Ground-state bootstrap of a soft mode with two components

On the whole of ℝ², with ħ = 1, H = ½(p_x² + p_y²) + V and
  V = 2(x² + y²) + (x² + y²)² − 0.25x²y² + 0.1(x² + y²)³ + 0.5(x + y).
Bound the ground energy E₀ on both sides.

Bounds, including derived ones, are rounded outwards (lower ones down, upper ones up). Widths and growth factors come from the printed numbers, and keep two significant digits.

Expanded, V = 0.1x⁶ + 0.3x⁴y² + 0.3x²y⁴ + 0.1y⁶ + x⁴ + 1.75x²y² + y⁴ + 2x² + 2y² + 0.5x + 0.5y. The ground state is invariant under (x, y) → (y, x). The partial derivatives of V are
  V_x = 0.6x⁵ + 1.2x³y² + 0.6xy⁴ + 4x³ + 3.5xy² + 4x + 0.5
  V_y = 0.6x⁴y + 1.2x²y³ + 0.6y⁵ + 3.5x²y + 4y³ + 4y + 0.5
Stationarity, ⟨[H, O]⟩ = 0, gives
  O = xp_x: ⟨p_x²⟩ = 0.6⟨x⁶⟩ + 1.2⟨x⁴y²⟩ + 0.6⟨x²y⁴⟩ + 4⟨x⁴⟩ + 3.5⟨x²y²⟩ + 4⟨x²⟩ + 0.5⟨x⟩
  O = p_x: 0.6⟨x⁵⟩ + 1.2⟨x³y²⟩ + 0.6⟨xy⁴⟩ + 4⟨x³⟩ + 3.5⟨xy²⟩ + 4⟨x⟩ + 0.5 = 0
So E₀ = ⟨ε⟩, with ε = 0.4x⁶ + 1.2x⁴y² + 1.2x²y⁴ + 0.4y⁶ + 3x⁴ + 5.25x²y² + 3y⁴ + 4x² + 4y² + 0.75x + 0.75y.

Every state has ⟨O†O⟩ ≥ 0, and the ground state also has ⟨O†[H, O]⟩ ≥ 0, as O cannot lower its energy. For O = ∂_x + W, with a polynomial W, these are ⟨P⟩ ≥ 0 and ⟨N⟩ ≥ 0, where
  P = xV_x + W² − W_x, N = ½V_xx − 2WV_x + 0.5|∇W|², and likewise in the other variables.

From below:
  O = ∂_x + 0.195 + 2.38x + 0.01y − 0.028x² − 0.008xy − 0.02y² + 0.425x³ + 0.02x²y + 0.379xy² − 0.025y³: P₁ = 0.780625x⁶ + 0.017x⁵y + 1.52255x⁴y² − 0.00609x³y³ + 0.742641x²y⁴ − 0.01895xy⁵ + 0.000625y⁶ − 0.0238x⁵ − 0.00792x⁴y − 0.038544x³y² − 0.005464x²y³ − 0.01476xy⁴ + 0.001y⁵ + 6.023784x⁴ + 0.104148x³y + 5.305624x²y² − 0.1111xy³ − 0.0001y⁴ + 0.03247x³ − 0.03084x²y + 0.05245xy² − 0.01015y³ + 8.37848x² + 0.00448xy − 0.3867y² + 1.4842x + 0.0119y − 2.341975
  O = ∂_y + 0.195 + 0.01x + 2.38y − 0.02x² − 0.008xy − 0.028y² − 0.025x³ + 0.379x²y + 0.02xy² + 0.425y³: P₂ = 0.000625x⁶ − 0.01895x⁵y + 0.742641x⁴y² − 0.00609x³y³ + 1.52255x²y⁴ + 0.017xy⁵ + 0.780625y⁶ + 0.001x⁵ − 0.01476x⁴y − 0.005464x³y² − 0.038544x²y³ − 0.00792xy⁴ − 0.0238y⁵ − 0.0001x⁴ − 0.1111x³y + 5.305624x²y² + 0.104148xy³ + 6.023784y⁴ − 0.01015x³ + 0.05245x²y − 0.03084xy² + 0.03247y³ − 0.3867x² + 0.00448xy + 8.37848y² + 0.0119x + 1.4842y − 2.341975
  ε − 0.5P₁ − 0.5P₂ = 0.009375x⁶ + 0.000975x⁵y + 0.0674045x⁴y² + 0.00609x³y³ + 0.0674045x²y⁴ + 0.000975xy⁵ + 0.009375y⁶ + 0.0114x⁵ + 0.01134x⁴y + 0.022004x³y² + 0.022004x²y³ + 0.01134xy⁴ + 0.0114y⁵ − 0.011842x⁴ + 0.003476x³y − 0.055624x²y² + 0.003476xy³ − 0.011842y⁴ − 0.01116x³ − 0.010805x²y − 0.010805xy² − 0.01116y³ + 0.00411x² − 0.00448xy + 0.00411y² + 0.00195x + 0.00195y + 2.341975
This is 2.338 plus a sum of squares, whose exact Gram matrix has size 9.
Hence E₀ ≥ 2.338.

From above:
  O = ∂_x + 2.9x: N₃ = −3.48x⁶ − 6.96x⁴y² − 3.48x²y⁴ − 21.7x⁴ − 18.5x²y² + 0.3y⁴ − 17.2x² + 1.75y² − 2.9x + 6.205
  O = ∂_y + 2.9y: N₄ = −3.48x⁴y² − 6.96x²y⁴ − 3.48y⁶ + 0.3x⁴ − 18.5x²y² − 21.7y⁴ + 1.75x² − 17.2y² − 2.9y + 6.205
  −ε − 0.19N₃ − 0.19N₄ + 0.03V_x + 0.03V_y = 0.2612x⁶ + 0.7836x⁴y² + 0.7836x²y⁴ + 0.2612y⁶ + 0.018x⁵ + 0.018x⁴y + 0.036x³y² + 0.036x²y³ + 0.018xy⁴ + 0.018y⁵ + 1.066x⁴ + 1.78x²y² + 1.066y⁴ + 0.12x³ + 0.105x²y + 0.105xy² + 0.12y³ − 1.0645x² − 1.0645y² − 0.079x − 0.079y − 2.3279
This is −2.62 plus a sum of squares, whose exact Gram matrix has size 9.
Hence E₀ ≤ 2.62.

Give weight 1 to x and y and weight 3 to each momentum. Both conditions, for all O up to a total weight, and stationarity, for products of two such O, form a semidefinite program in the moments. Its least and greatest ⟨H⟩ bound E₀, and its duals are checked exactly. The width between the bounds is relative to the zero-point energy, E₀ − min V ≈ 2.40.

constraints | free moments | lower | upper | width | seconds
⟨V⟩ with position moments only | 15 | −0.0617 | none | — | 0.01
weight 3, without ⟨O†[H, O]⟩ ≥ 0 | 14 | 2.3413 | none | — | 0.02
weight 3 (12 operators) | 19 | 2.3413 | 2.49 | 0.062 | 0.03
weight 4 (21 operators) | 34 | 2.34233 | 2.343099 | 3.2×10⁻⁴ | 0.07
weight 5 (33 operators) | 52 | 2.3429998 | 2.3430060 | 2.6×10⁻⁶ | 0.2
weight 6 (51 operators) | 70 | 2.34300489 | 2.34300494 | 2.1×10⁻⁸ | 0.8

Trial states give E₀ ≤ 2.3451 (Hartree product) and E₀ ≤ 2.34300493 (44 oscillator states a variable). The bootstrap's upper bound passes the first at weight 4.

With constraints left out at weight 4, each bound's distance from the opposite end of the best interval, [2.34300489, 2.34300493], grows by the factor in brackets:

restriction | lower | upper
momenta appear in no product | 2.3417 (×1.9) | 2.416 (×780)
no O above weight 3 mixes variables | 2.3416 (×2.1) | 2.373 (×320)
⟨O†O⟩ only without momenta | 1.14 (×1800) | 2.53 (×2000)
⟨O†[H, O]⟩ ≥ 0 only to weight 3, stationarity kept | 2.34211 (×1.3) | 2.34311 (×1.1)
⟨O†O⟩ only to weight 3 | 2.3414 (×2.4) | 2.47 (×1300)

The same constraints bound other means. The further columns are uncertified.

mean of | certified at weight 4 | a loose optimum at weight 3, without ⟨O†[H, O]⟩ ≥ 0 | Hartree product state
x | [−0.06980, −0.06962] | −0.070 | −0.069
x² | [0.19052, 0.19094] | 0.19 | 0.19
xy | [0.00431, 0.00458] | 0.0048 | 0.0048
x⁴ | [0.1033, 0.1059] | 0.10 | 0.10
p_x² | [1.3508, 1.3522] | 1.35 | 1.35

The covariance of x and y is in [−0.00057, −0.00026], so they are anticorrelated. O = x − y + 0.02x² − 0.02y² − 0.03x³ + 0.01x²y − 0.01xy² + 0.03y³ has zero mean, ⟨O[H, O]⟩ ≤ 0.958 and ⟨O²⟩ ≥ 0.3567, so E₁ − E₀ ≤ 2.686 (diagonalization gives 2.676). The harmonic approximation min V + ½Σω, with min V ≈ −0.062 and ω ≈ 2.03, 2.08, gives 1.993, which is provably too low.